Two-electron density-matrix bounds for KSH with K–S–H at 120°, (8e, 9o)

The model geometry is Cs, with these bond lengths in Å: K–S 2.82; S–H 1.35. Angle: H–S–K 96°. From there the angle K–S–H is set to 120°. H is the Coulomb Hamiltonian of 8 electrons in the 9 natural orbitals of a ¹A′ CASSCF/def2-SVP solution, with 14 inner orbitals (11 a′, 3 a″) kept full. This finite model is defined by its integrals in double precision, and its lower bounds say nothing about the continuum.

Orbitals (Cs labels; main atomic weights; outer means beyond the valence shells):
1 (a′): mainly s; S 3s 80%, H 1s 9%
2 (a″): S 3pπ
3 (a′): S 3p
4 (a′): σ(S–H); S 3p 59%, H 1s 37%
5 (a′): σ*(S–H); H 1s 46%, S 3p 39%
6 (a″), 7 (a′), 8 (a′), 9 (a′): outer S d

The determinant Φ with occupations |222200000⟩ lies at −997.0982 hartree. E is H's lowest singlet eigenvalue, in millihartree (mEh) from there, and −E will be called the correlation energy. How closely does each positivity condition bound E, and what does it forbid?

Energy bounds are rounded outwards (lower ones down, upper ones up). The gaps and percentages that follow come from the printed numbers, and are rounded down where marked ≥.

⟨H⟩ is linear in the one- and two-electron density matrices (the moments), so its minimum under conditions that every state obeys is a lower bound, here certified in interval arithmetic. The minimizing moments are called the optimum. With annihilators a, occupations n = a†a and their total N, ⟨B†B⟩ ≥ 0 for any linear combination B of monomials aa (D), a†a† (Q) or a†a (G). For aaa (T1) or a†aa (T2), the three-electron terms cancel in ⟨B†B + BB†⟩ ≥ 0. The moments are spin-invariant, and obey the sum rules ⟨X(N − 8)⟩ = ⟨XS_z⟩ = 0 for X = 1 or a†a. So the 8 electrons form 10 singlet and 18 triplet pairs, and the 10 holes 15 and 30. The 990 distinct moments fill blocks of these sizes.
operators | A′ | A″
D, Q, spin 0 | 31 | 14
D, Q, spin 1 | 22 | 14
G, spin 0 | 53 | 28
G, spin 1 | 53 | 28
T1, spin 1/2 | 140 | 100
T1, spin 3/2 | 42 | 42
T2, spin 1/2 | 427 | 302
T2, spin 3/2 | 182 | 142

H couples Φ by V = 123 mEh to a function with occupations |222020000⟩ that lies Δ = 1108 above it, so those two alone reach about Δ/2 − √(V² + Δ²/4) = −13. Full CI (2,744 ¹A′ functions) gives a state Ψ with the leading weights |222200000⟩ 0.958, |222020000⟩ 0.011, |211201100⟩ 0.0034, |221110010⟩ 0.0027, |211211000⟩ 0.0019, |122110001⟩ 0.0016 and occupations 1.993, 1.982, 1.974, 1.966, 0.036, 0.014, 0.013, 0.012, 0.008. Ψ proves E ≤ −75.431 and is numerically exact, so a lower bound's gap to that is its own slack. Among cheaper upper bounds, CISD (133 functions) gives −72.9, CISDT (563 functions) gives −73.71 and CISDTQ (1,429 functions) gives −75.405.

In the ladder, Pauli caps each spin orbital at one electron. An eigenvalue is the least value of a condition's mean square over B with coefficients of norm 1, and the last column has those below −10⁻⁵ of the next two conditions, at each optimum.
conditions | E ≥ | gap | gap over −E | seconds | eigenvalues
D | −3790 | 3714.569 | 4924% | 0.8 | Q −2.9, G −12
D+Pauli | −2159 | 2083.569 | 2762% | 0.7 | Q −1.0, G −3.9
DQ | −386 | 310.569 | 412% | 0.8 | G −0.63, T1 −0.14
DG | −103.7 | 28.269 | 37% | 1.1 | Q −0.031, T1 −0.030
DQG | −95.8 | 20.369 | 27% | 1.3 | T1 −0.0071, T2 −0.011
DQG+T1 | −83.52 | 8.089 | 11% | 2.7 | T2 −0.0033
DQG+T2 | −75.715 | 0.284 | 0.38% | 16 | –
DQG+T1+T2 | −75.715 | 0.284 | 0.38% | 23 | –

D alone lets orbital 4 [σ(S–H)] hold 3.86 electrons, and Pauli closes 44% of the D gap.

The D+Pauli optimum violates Q, for example on orbitals 1 [mainly s] and 3 [S 3p]. Take B₁ = a†₃↑a†₃↓ and B₂ = a†₁↑a†₁↓.
rounded mean of | Ψ | D+Pauli
B₁†B₁ = (1−n₃↑)(1−n₃↓) = 1 − n₃↑ − n₃↓ + n₃↑n₃↓ | 0.007 | 0.671
B₂†B₂ = (1−n₁↑)(1−n₁↓) = 1 − n₁↑ − n₁↓ + n₁↑n₁↓ | 0.002 | 0.511
B₁†B₂ = a₃↓a₃↑a†₁↑a†₁↓ = a†₁↑a†₁↓a₃↓a₃↑ | 0.002 | −1.442
In the last column the cross term's size exceeds the Cauchy–Schwarz limit √(0.671×0.511) = 0.586. For B = B₁ + B₂, ⟨B†B⟩ = 0.671 + 0.511 − 2×1.442 = −1.702, against 0.013 in Ψ. In all, Q closes 85% of the D+Pauli gap. Imposing this 2×2 block alone gives E ≥ −2132, or 1.5% of the gain from Q. All of Q on these 2 orbitals gives E ≥ −2052, or 6.0% of that gain.

The DQ optimum violates G, for example on orbitals 6, 7 [outer S d]. Take B₁ = a†₇↑a₆↓ and B₂ = a†₆↑a₇↓.
rounded mean of | Ψ | DQ
B₁†B₁ = n₆↓(1−n₇↑) = n₆↓ − n₆↓n₇↑ | 0.007 | 0.007
B₂†B₂ = (1−n₆↑)n₇↓ = n₇↓ − n₆↑n₇↓ | 0.006 | −0.001
B₁†B₂ = a†₆↓a₇↑a†₆↑a₇↓ = −a†₆↑a†₆↓a₇↓a₇↑ | −0.003 | −0.056
The last column's −0.001 for B₂ is already impossible, and the cross term makes it worse. For B = B₁ + B₂, ⟨B†B⟩ = 0.007 − 0.001 − 2×0.056 = −0.106, against 0.007 in Ψ. In all, G closes 93% of the DQ gap. Imposing this 2×2 block alone gives E ≥ −377, or 3.1% of the gain from G. All of G on these 2 orbitals gives E ≥ −359, or 9.3% of that gain.

The DG optimum violates Q, for example on orbitals 2 [S 3pπ], 4 [σ(S–H)] and 5 [σ*(S–H)]. Take B₁ = a†₅↑a†₅↓, B₂ = a†₄↑a†₄↓ and B₃ = a†₂↑a†₂↓.
rounded mean of | Ψ | DG
B₁†B₁ = (1−n₅↑)(1−n₅↓) = 1 − n₅↑ − n₅↓ + n₅↑n₅↓ | 0.977 | 0.974
B₂†B₂ = (1−n₄↑)(1−n₄↓) = 1 − n₄↑ − n₄↓ + n₄↑n₄↓ | 0.013 | 0.014
B₃†B₃ = (1−n₂↑)(1−n₂↓) = 1 − n₂↑ − n₂↓ + n₂↑n₂↓ | 0.005 | 0.009
B₁†B₂ = a₅↓a₅↑a†₄↑a†₄↓ = a†₄↑a†₄↓a₅↓a₅↑ | −0.102 | −0.121
B₁†B₃ = a₅↓a₅↑a†₂↑a†₂↓ = a†₂↑a†₂↓a₅↓a₅↑ | −0.021 | −0.048
B₂†B₃ = a₄↓a₄↑a†₂↑a†₂↓ = a†₂↑a†₂↓a₄↓a₄↑ | 0.003 | −0.007
For B = B₁ + 5B₂ + 4B₃, the last column gives ⟨B†B⟩ = 0.974 + 25×0.014 + 16×0.009 − 10×0.121 − 8×0.048 − 40×0.007 = −0.406, against 0.314 in Ψ. In all, Q closes 28% of the DG gap. Imposing this 3×3 block alone gives E ≥ −103.3, or 5.1% of the gain from Q. All of Q on these 3 orbitals gives E ≥ −103.3, or 5.1% of that gain.

The DQG optimum violates T1, for example on orbitals 4 [σ(S–H)], 5 [σ*(S–H)] and 9 [outer S d]. For B = a₉↑a₅↑a₄↑ (braces are anticommutators), {B†, B} = n₄↑n₅↑n₉↑ + (1−n₄↑)(1−n₅↑)(1−n₉↑) = 1 − n₄↑ − n₅↑ − n₉↑ + n₄↑n₅↑ + n₄↑n₉↑ + n₅↑n₉↑ has the mean 0.0021 in Ψ, but −0.0011 in that optimum. In all, T1 closes 60% of the DQG gap. Imposing this inequality alone gains next to nothing. All of T1 on these 3 orbitals gains next to nothing.

The DQG optimum violates T2, for example on orbitals 1 [mainly s], 4 [σ(S–H)], 5 [σ*(S–H)] and 9 [outer S d]. Take B₁ = a†₁↓a₉↑a₁↑ and B₂ = a†₁↓a₅↑a₄↑.
rounded mean of | Ψ | DQG
{B₁†, B₁} = n₁↑(1−n₁↓)n₉↑ + (1−n₁↑)n₁↓(1−n₉↑) = n₁↓ − n₁↑n₁↓ + n₁↑n₉↑ − n₁↓n₉↑ | 0.0021 | 0.0011
{B₂†, B₂} = (1−n₁↓)n₄↑n₅↑ + n₁↓(1−n₄↑)(1−n₅↑) | 0.0041 | 0.0004
{B₁†, B₂} = [(1−n₁↓) + n₁↓]a†₁↑a†₉↑a₅↑a₄↑ = a†₁↑a†₉↑a₅↑a₄↑ | −0.0016 | −0.0022
In the last column the cross term's size exceeds the Cauchy–Schwarz limit √(0.0011×0.0004) = 0.0007. For B = B₁ + B₂, ⟨B†B + BB†⟩ = 0.0011 + 0.0004 − 2×0.0022 = −0.0029, against 0.0030 in Ψ. In all, T2 closes 99% of the DQG gap. Imposing this 2×2 block alone gives E ≥ −95.5, or 1.5% of the gain from T2. All of T2 on these 4 orbitals gives E ≥ −94.17, or 8.1% of that gain.

The DQG+T1 optimum violates T2, for example on orbitals 1 [mainly s], 4 [σ(S–H)] and 5 [σ*(S–H)]. Take B₁ = a†₄↓a₅↑a₄↑ and B₂ = a†₁↓a₅↑a₁↑.
rounded mean of | Ψ | DQG+T1
{B₁†, B₁} = n₄↑(1−n₄↓)n₅↑ + (1−n₄↑)n₄↓(1−n₅↑) = n₄↓ − n₄↑n₄↓ + n₄↑n₅↑ − n₄↓n₅↑ | 0.00318 | 0.00239
{B₂†, B₂} = n₁↑(1−n₁↓)n₅↑ + (1−n₁↑)n₁↓(1−n₅↑) | 0.00095 | 0.00013
{B₁†, B₂} = [n₅↑ + (1−n₅↑)]a†₁↓a†₄↑a₄↓a₁↑ = a†₁↓a†₄↑a₄↓a₁↑ | −0.00077 | −0.00072
In the last column the cross term's size exceeds the Cauchy–Schwarz limit √(0.00239×0.00013) = 0.00056. For B = B₁ + 3B₂, ⟨B†B + BB†⟩ = 0.00239 + 9×0.00013 − 6×0.00072 = −0.00076, against 0.00711 in Ψ. In all, T2 closes 96% of the DQG+T1 gap. Imposing this 2×2 block alone gains next to nothing. All of T2 on these 3 orbitals gives E ≥ −83.50, or 0.3% of the gain from T2.

The optima's moments, here and above, are uncertified. In this selection, n with no arrow counts both spins.
rounded mean of | Ψ | DQG+T1+T2 | DQG+T1 | DQG | DQ
n₁ | 1.993 | 1.993 | 1.991 | 1.985 | 1.917
n₂ | 1.982 | 1.982 | 1.977 | 1.975 | 1.853
n₃ | 1.974 | 1.974 | 1.970 | 1.969 | 1.857
n₄ | 1.966 | 1.966 | 1.965 | 1.963 | 1.886
n₅ | 0.036 | 0.036 | 0.044 | 0.042 | 0.150
n₆ | 0.014 | 0.015 | 0.016 | 0.020 | 0.099
n₇ | 0.013 | 0.014 | 0.015 | 0.017 | 0.083
n₈ | 0.012 | 0.012 | 0.014 | 0.017 | 0.078
n₉ | 0.008 | 0.008 | 0.009 | 0.012 | 0.078
a†₅↑a†₅↓a₄↓a₄↑ | −0.102 | −0.102 | −0.107 | −0.113 | −0.256
a†₇↑a†₇↓a₃↓a₃↑ | −0.040 | −0.040 | −0.048 | −0.048 | −0.172
a†₆↑a†₆↓a₂↓a₂↑ | −0.039 | −0.039 | −0.045 | −0.048 | −0.217

So −75.715 ≤ E ≤ −75.431. CISD provably holds at least 72.9/95.8 ≥ 76.0% of the correlation energy by DQG, and 72.9/75.715 ≥ 96.2% by DQG+T1+T2.